Energy bounds for the spin-½ XX chain with random bonds

An infinite chain has spins Sₙ of length ½ (ħ = 1). A bond of type A adds SˣₙSˣₙ₊₁ + SʸₙSʸₙ₊₁ to H, and one of type B adds 0.5 (SˣₙSˣₙ₊₁ + SʸₙSʸₙ₊₁). Each bond is independently A with probability 1/2. Bound the ground-state energy per site, e.

Bounds are rounded outwards (lower ones down, upper ones up). Gaps and percentages come from the printed numbers.

Share each term equally among the windows of three spins that hold it. H is the sum of the windows' operators, so e is at least the mean of their lowest levels.

bonds | frequency | operator | lowest level
AA | 1/4 | 0.5 (Sˣ₁Sˣ₂ + Sʸ₁Sʸ₂) + 0.5 (Sˣ₂Sˣ₃ + Sʸ₂Sʸ₃) | −√2/4 ≈ −0.3536
AB | 1/4 | 0.5 (Sˣ₁Sˣ₂ + Sʸ₁Sʸ₂) + 0.25 (Sˣ₂Sˣ₃ + Sʸ₂Sʸ₃) | −√5/8 ≈ −0.2795
BA | 1/4 | 0.25 (Sˣ₁Sˣ₂ + Sʸ₁Sʸ₂) + 0.5 (Sˣ₂Sˣ₃ + Sʸ₂Sʸ₃) | −√5/8 ≈ −0.2795
BB | 1/4 | 0.25 (Sˣ₁Sˣ₂ + Sʸ₁Sʸ₂) + 0.25 (Sˣ₂Sˣ₃ + Sʸ₂Sʸ₃) | −√2/8 ≈ −0.1768

So e ≥ −0.2724.

From above, cut the chain into blocks in symmetrized ground states, so that cut bonds average to zero. For example, open blocks have ground energies −0.500 for A, −0.250 for B, −1.118 for AAA, −0.901 for AAB, −1.031 for ABA, −0.791 for ABB, −0.707 for BAB and −0.559 for BBB. Cuts chosen from left to right, each after seeing the bonds of the longest allowed block and the next bond, give e ≤ −0.194 for blocks of up to 2 spins, −0.223 for 4, −0.232 for 6, −0.236 for 8 and −0.238 for 10.

In the optimized lower bounds below, each window may pass to the next any operator on their common spins, which can beat the shares printed above. A gap is the distance to −0.238, as a fraction of |e| ≈ 0.238.

spins | words | equal shares | gap | optimized | gap | time
3 | 4 | −0.2724 | 14% | −0.2724 | 14% | 0.1 s
4 | 8 | −0.284 | 19% | −0.270 | 13% | 0.5 s
5 | 16 | −0.263 | 11% | −0.256 | 7.6% | 2 s
6 | 32 | −0.267 | 12% | −0.256 | 7.6% | 14 s

Hence −0.256 ≤ e ≤ −0.238. The lower bound comes from the optimized windows of five spins in this table, by a separate certificate that is not printed. As an uncertified estimate, a matrix-product state on a typical sample of 1500 bonds has −0.246 per site, which suggests that roughly 44% of this gap is the upper bound's.